Weighted clusters for the spin-1/2 J–Q model on the triangle-decorated PtS net, J = (1, 1, 1), Q = 1

Spins 1/2 sit on the infinite PtS net with an extra site joined to both ends of every bond. Its 3D cell has twelve sites (A1, A2, B1, B2, C1 to C8), and B1(0,−1,0) is B1 shifted by (0,−1,0) cells. Each cell's 24 bonds form three symmetry classes:
class 1, J₁ = 1: A1–B1, A1–B1(0,−1,0), A1–B2(0,0,1), A1–B2(0,−1,1), A2–B1, A2–B1(−1,0,0), A2–B2, A2–B2(−1,0,0) (original bonds, making a connected net)
class 2, J₂ = 1: A1–C2(0,−1,1), A1–C4, A1–C6, A1–C7, A2–C1, A2–C3, A2–C5(−1,0,0), A2–C8 (making four-arm stars)
class 3, J₃ = 1: B1–C1, B1–C3(1,0,0), B1–C6(0,1,0), B1–C7, B2–C2, B2–C4(0,0,−1), B2–C5, B2–C8 (making four-arm stars)
H = Σ J Sᵢ·Sⱼ − Q Σ R counts each bond once, with Q = 1 and ħ = 1. Each cell has a term R on the rings A1–B1–A1(0,1,0)–B2(0,0,1) and A2–B1–A2(1,0,0)–B2. On a ring 1–2–3–4, R = Π₁₂Π₃₄ + Π₁₄Π₂₃, with the singlet projector Πᵢⱼ = 1/4 − Sᵢ·Sⱼ. Bound the ground-state energy per site, e.

Bounds are rounded outwards (lower ones down, upper ones up). Unless stated otherwise, gaps and percentages come from the printed numbers.

Let c₁, c₂, c₃ be the means of ⟨S·S⟩ over each class and r that of ⟨R⟩ over the rings. Then e = (2/3)c₁ + (2/3)c₂ + (2/3)c₃ − (1/6)r. One bond has S·S = −3/4, 1/4 at total spin 0, 1, with levels −0.75, 0.25. R lies between 0 and 3/2. Term by term, e ≥ −2 × 0.75 − (1/6) × 1.5 = −1.7500.

Any state bounds e from above. These repeat a unit along the given cell vectors, perhaps with commuting or disjoint gates on top, so that interval arithmetic can evaluate them on the infinite lattice.
optimized unit | repeated by | e ≤
twelve unentangled spins | (1,0,0) (0,1,0) (0,0,1) | −0.3066
two 12-site clusters | (1,1,0) (1,−1,0) (0,0,1) | −0.4082
two 12-site clusters joined by four 4-site gates | (1,1,0) (1,−1,0) (0,0,1) | −0.4210

For Anderson's cluster bound, spread one cell's total couplings, 8 for c₁, 8 for c₂, 8 for c₃ and −2 for r, over the matching terms in a cluster, to make an operator W. Averaged over its symmetry copies, ⟨W⟩ = 12e in the ground state, so e ≥ λ/12 for its lowest eigenvalue λ. The weights can be tuned, and other terms added with weights that cancel over equivalent places, since neither changes that average. These are six of 50 clusters tried with tuned weights, each the best trade-off of bound and simplicity in its size range, except IV, picked as a weaker contrast:
I, C1 with its two neighbours and four further sites: C1, A2, B1, C8, B2, A2(1,0,0), B1(−1,0,0)
II, C1 with its two neighbours and six further sites: C1, A2, B1, C8, B2, A2(1,0,0), C3(1,0,0), C3, B1(−1,0,0)
III, C1 with its two neighbours and eight further sites: C1, A2, B1, C8, B2, A2(1,0,0), C3(1,0,0), C3, B1(−1,0,0), A1, A1(0,1,0)
IV, B1 with its eight neighbours and two further sites: B1, A1, A2, A1(0,1,0), A2(1,0,0), B2, B2(0,0,1), C1, C7, C3(1,0,0), C6(0,1,0)
V, C1 with its two neighbours and ten further sites: C1, A2, B1, C8, B2, A2(1,0,0), C3(1,0,0), C5(−1,0,0), B2(−1,0,0), C7, C6(0,1,0), A1, A1(0,1,0)
VI, A1 with its eight neighbours and six further sites: A1, B1, B1(0,−1,0), B2(0,0,1), B2(0,−1,1), A1(0,1,0), A1(0,−1,0), C4, C6, C7, C2(0,−1,1), C2(0,0,1), C4(0,−1,0), C6(0,1,0), C7(0,−1,0)

The table has certified lower bounds on e, with the number of free weights in brackets. The gap is from a row's best bound to the best trial state's energy, relative to 0.4002, that state's depth below the infinite-temperature energy −1/48.
cluster | sites | bonds by class | equal weights | tuned weights | added pair terms | added four-site terms | gap | seconds
I | 7 | 5+2+2 | −0.7271 | −0.6284 (6) | −0.6284 (8) | −0.6284 (28) | 52% | 0.1
II | 9 | 5+4+4 | −0.6925 | −0.5868 (10) | −0.5849 (16) | −0.5763 (73) | 39% | 2
III | 11 | 7+4+4 | −0.6681 | −0.5654 (11) | −0.5606 (20) | −0.5523 (119) | 33% | 16
IV | 11 | 8+4+4 | −0.6745 | −0.5995 (1) | none free | none free | 45% | 0.2
V | 13 | 7+6+6 | −0.7144 | −0.5221 (13) | −0.5176 (27) | not run | 24% | 4
VI | 15 | 8+8+8 | −0.5716 | −0.5416 (3) | −0.5398 (6) | not run | 30% | 14
On V, tuned weights close 66% of the gap from −0.7144 and added pair terms 1.5%. The 9 sites of II beat the 11 of IV by 0.0232.

Number the sites of V from 1 to 13. Each row's terms share its weight evenly.
for | terms | equal weight | mean in a ground state of that W | tuned weight
c₁ | 2–3 | 8/7 | −0.537 | 2.23
c₁ | 2–5 | 8/7 | −0.386 | 0.563
c₁ | 2–9 | 8/7 | 0.018 | 1.804
c₁ | 3–6 | 8/7 | −0.386 | 0.243
c₁ | 3–12, 3–13 | 16/7 | 0.018 | 4.216
c₁ | 5–6 | 8/7 | −0.542 | −1.056
c₂ | 1–2 | 4/3 | −0.029 | 2.386
c₂ | 2–4 | 4/3 | −0.117 | 1.598
c₂ | 2–8 | 4/3 | −0.018 | 1.753
c₂ | 6–7 | 4/3 | −0.105 | 0.469
c₂ | 10–12, 11–13 | 8/3 | −0.750 | 1.794
c₃ | 1–3 | 4/3 | −0.028 | 2.188
c₃ | 3–7 | 4/3 | −0.117 | 0.961
c₃ | 3–10, 3–11 | 8/3 | −0.018 | 3.533
c₃ | 4–5 | 4/3 | −0.105 | 0.627
c₃ | 8–9 | 4/3 | −0.750 | 0.691
r | 2–3–6–5 | −2 | 1.389 | −2
Equal weights let c₃ be −0.750 on 8–9 but −0.018 on the equivalent 3–10. Tuning gives these two terms the weights 0.69 and 1.8, and both means become −0.131 in a mixture of the tuned W's lowest states. For total Sᶻ = 1/2, 3/2, 5/2, 7/2, 9/2, W's lowest levels are −6.2644, −6.2641, −6.2637, −6.2637, −6.2535, and no other sector goes below the least of them. With these rounded weights, interval Cholesky factorization proves W ≥ −6.2644, so e ≥ −0.5221.

That optimum still tells apart operators that the lattice makes equivalent. Added terms equalize the sets (a), (b) and (c) in turn, each the best of up to four tried, using seven of the 14 further free weights.
set | added terms | mean just before its turn | weight
(a) | S·S on 1–12, 1–13 | 0.092 | 0.06
(a) | S·S on 2–10, 2–11 | 0.049 | −0.09
(a) | S·S on 6–10, 6–11 | 0.007 | −0.09
(a) | S·S on 7–12, 7–13 | 0.087 | 0.12
(b) | S·S on 1–7 | −0.037 | −0.18
(b) | S·S on 10–11 | 0.157 | 0.18
(c) | S·S on 1–6 | 0.036 | −0.17
(c) | S·S on 2–7 | 0.074 | −0.05
(c) | S·S on 4–6 | 0.020 | −0.03
(c) | S·S on 10–13, 11–12 | 0.129 | 0.25
The 17 earlier weights are now 2.33, 0.57, 1.9, 0.36, 3.93, −1.09, 2.45, 1.66, 1.87, 0.59, 1.43, 2.15, 1.09, 3.29, 0.63, 0.84, −2. With this rounding, W ≥ −6.2363, so e ≥ −0.5197, a gain of 0.0024. With unrounded weights, the three steps bring 33.5%, 26.0% and 40.5% of the gain. The table's −0.5176 comes from a separate certificate, with all 27 free weights tuned to seven decimals.

The best lower bound is the table's entry for V with added pair terms, whose certificate isn't printed. So −0.5176 ≤ e ≤ −0.4210, which is 0.1144 to 0.2110 below the unentangled state's −0.3066.
uncertified mean | optimum of cluster V | best trial state | difference × coefficient in e
c₁ | −0.2398 | −0.1225 | 0.0782
c₂ | −0.2184 | −0.2066 | 0.0079
c₃ | −0.1309 | −0.2124 | −0.0543
r | 0.7487 | 0.3600 | 0.0648
The last column adds up to 0.0966, which is cluster V's gap.

Retuning cluster V, without added terms, at other values of Q gives these bounds, beside its uncertified means:
Q | e ≥ | c₁ | c₂ | c₃ | r
0.25 | −0.4459 | −0.06 | −0.33 | −0.26 | 0.33
0.5 | −0.4641 | −0.15 | −0.28 | −0.20 | 0.56
0.75 | −0.4910 | −0.21 | −0.24 | −0.15 | 0.71
1.25 | −0.5555 | −0.26 | −0.21 | −0.11 | 0.82
1.5 | −0.5904 | −0.27 | −0.20 | −0.10 | 0.85
2 | −0.6631 | −0.29 | −0.18 | −0.08 | 0.89
Used as a trial state at another Q, the original ground state has energy e + (−(1/6)r)(Q − 1), which can't be below that row's bound. Since e ≤ −0.4210, Q = 2 gives r ≤ (−0.6631 + 0.4210)/(−1/6) ≤ 1.453.